Three lower bounds compared for a quadratic-plus-sextic potential in two dimensions

(a) A particle in two dimensions has H = −∇² + V with V = r⁶/20 + r²/4 (ħ²/2m = 1). E₀ is its lowest energy. Bound E₀ by a solvable potential, by a factorization and by Temple's inequality.
(b) As in (a), with V = r⁶/20 + r².

Bounds are rounded outwards (lower ones down, upper ones up), and energy variances are rounded up. Gaps, percentages and ratios of misses come from the rounded numbers as printed.

(a) The ground state has no node, so work among radial states. Here ∇²ψ = ψ″ + ψ′/r, with weight r.

The harmonic potential V₀ = 4r²/9 has levels eₙ = (2/3)(4n + 2). Since
  V − V₀ + 1/6 = r⁶/20 − 7r²/36 + 1/6 = (r² − 1)²(r²/20 + 7/90) + (1/45)(r² − 2)² ≥ 0
min–max gives E₀ ≥ 4/3 − 1/6 = 7/6.

For real W(r), integrating ‖ψ′ + Wψ‖² by parts gives H = A†A + U, with A = d/dr + W and U = V + div W − W², where div W = W′ + W/r (it is enough to treat ψ that vanish near r = 0). As A†A ≥ 0, E₀ ≥ inf U, and a number lies under U if the difference can be written with no negative term. With W = kr³ + br² + ar, U = (1/20 − k²)r⁶ − 2bkr⁵ − (2ak + b²)r⁴ − 2abr³ + (−a² + 4k + 1/4)r² + 3br + 2a, and inf U is largest near a = 0.810, b = −0.151 and k = 0.186. For W = 3r³/16 − 5r²/32 + 13r/16,
  div W = 3r²/4 − 15r/32 + 13/8 and W² = 9r⁶/256 − 15r⁵/256 + 337r⁴/1024 − 65r³/256 + 169r²/256
  U = 19r⁶/1280 + 15r⁵/256 − 337r⁴/1024 + 65r³/256 + 87r²/256 − 15r/32 + 13/8
  U − 37/25 = (r − 2/3)²[r(r − 3/2)²(19r/1280 + 59/480) + (5/48)(r − 79/45)² + 103/38880] + r/405 + 83/72900 ≥ 0
so E₀ ≥ 37/25 = 1.48.

Let E₁ be the next level in this sector. The harmonic potential V₀ = r² has levels eₙ = 4n + 2. Since
  V − V₀ + 9/8 = r⁶/20 − 3r²/4 + 9/8 = (r² − 9/4)²(r²/20 + 71/320) + (1/320)(r² − 3/4)² ≥ 0
min–max gives E₁ ≥ 6 − 9/8 = 39/8. If E₁ ≥ ρ, then (H − E₀)(H − ρ) ≥ 0, so a state of mean energy η < ρ and variance σ² gives Temple's bounds η − σ²/(ρ − η) ≤ E₀ ≤ η.

For ψ = φ = e^(−3r²/5), (H − 12/5)ψ = (r⁶/20 − 119r²/100)φ. Averaging over the normalized φ², ⟨rⁿ⁺²⟩/⟨rⁿ⟩ = 5(n + 2)/12, so ⟨r²⟩ = 5/6, ⟨r⁴⟩ = 25/18, ⟨r⁶⟩ = 125/36, ⟨r⁸⟩ = 625/54 and ⟨r¹²⟩ = 78125/324. Then
  (ψ, (H − 12/5)ψ) = ⟨r⁶/20 − 119r²/100⟩ = 25/144 − 119/120 = −589/720
  ‖(H − 12/5)ψ‖² = ⟨r¹²/400 − 119r⁸/1000 + 14161r⁴/10000⟩ = 3125/5184 − 595/432 + 14161/7200 = 154523/129600
so η = 12/5 − 589/720 = 1139/720 and σ² = 154523/129600 − (589/720)² < 0.524. Thus E₀ ≥ 1139/720 − 0.524/(39/8 − 1139/720) > 1.422.

So 1.480 ≤ E₀ ≤ 1.582, a gap of 6.8% of the zero-point energy. Numerically (uncertified) E₀ ≈ 1.5036. On the same scale the lower bounds 1.166, 1.480 and 1.422 miss it by 22%, 1.6% and 5.4%, and the upper by 5.2%. Here the factorization comes 0.0816/0.0236 ≈ 3.5 times closer than Temple's inequality.

(b) The harmonic potential V₀ = 121r²/100 has levels eₙ = (11/10)(4n + 2). Since
  V − V₀ + 1/6 = r⁶/20 − 21r²/100 + 1/6 = (r² − 6/5)²(r²/20 + 357/3200) + (27/3200)(r² − 38/45)² ≥ 0
min–max gives E₀ ≥ 11/5 − 1/6 = 61/30.

With W = br³ + ar, U = (1/20 − b²)r⁶ − 2abr⁴ + (−a² + 4b + 1)r² + 2a, and inf U is largest near a = 1.07 and b = 0.0704. For W = 29r³/400 + 43r/40,
  div W = 29r²/100 + 43/20 and W² = 841r⁶/160000 + 1247r⁴/8000 + 1849r²/1600
  U = 7159r⁶/160000 − 1247r⁴/8000 + 43r²/320 + 43/20
  U − 1073/500 = (7159/160000)r²(r² − 7/4)² + (233/320000)(r² − 2)² + 133r²/512000 + 87/80000 ≥ 0
so E₀ ≥ 1073/500 = 2.146.

The harmonic potential V₀ = 9r²/4 has levels eₙ = (3/2)(4n + 2). Since
  V − V₀ + 5/2 = r⁶/20 − 5r²/4 + 5/2 = (r² − 3)²(r²/20 + 11/40) + (1/40)(r² − 1)² ≥ 0
min–max gives E₁ ≥ 9 − 5/2 = 13/2.

For ψ = φ = e^(−2r²/3), (H − 8/3)ψ = (r⁶/20 − 7r²/9)φ. Averaging over the normalized φ², ⟨rⁿ⁺²⟩/⟨rⁿ⟩ = 3(n + 2)/8, so ⟨r²⟩ = 3/4, ⟨r⁴⟩ = 9/8, ⟨r⁶⟩ = 81/32, ⟨r⁸⟩ = 243/32 and ⟨r¹²⟩ = 32805/256. Then
  (ψ, (H − 8/3)ψ) = ⟨r⁶/20 − 7r²/9⟩ = 81/640 − 7/12 = −877/1920
  ‖(H − 8/3)ψ‖² = ⟨r¹²/400 − 7r⁸/90 + 49r⁴/81⟩ = 6561/20480 − 189/320 + 49/72 = 15125/36864
so η = 8/3 − 877/1920 = 4243/1920 and σ² = 15125/36864 − (877/1920)² < 0.202. Thus E₀ ≥ 4243/1920 − 0.202/(13/2 − 4243/1920) > 2.162.

So 2.162 ≤ E₀ ≤ 2.210, a gap of 2.2% of the zero-point energy. Numerically (uncertified) E₀ ≈ 2.1895. On the same scale the lower bounds 2.033, 2.146 and 2.162 miss it by 7.1%, 2.0% and 1.3%, and the upper by 0.94%. Here Temple's inequality comes 0.0435/0.0275 ≈ 1.6 times closer than the factorization.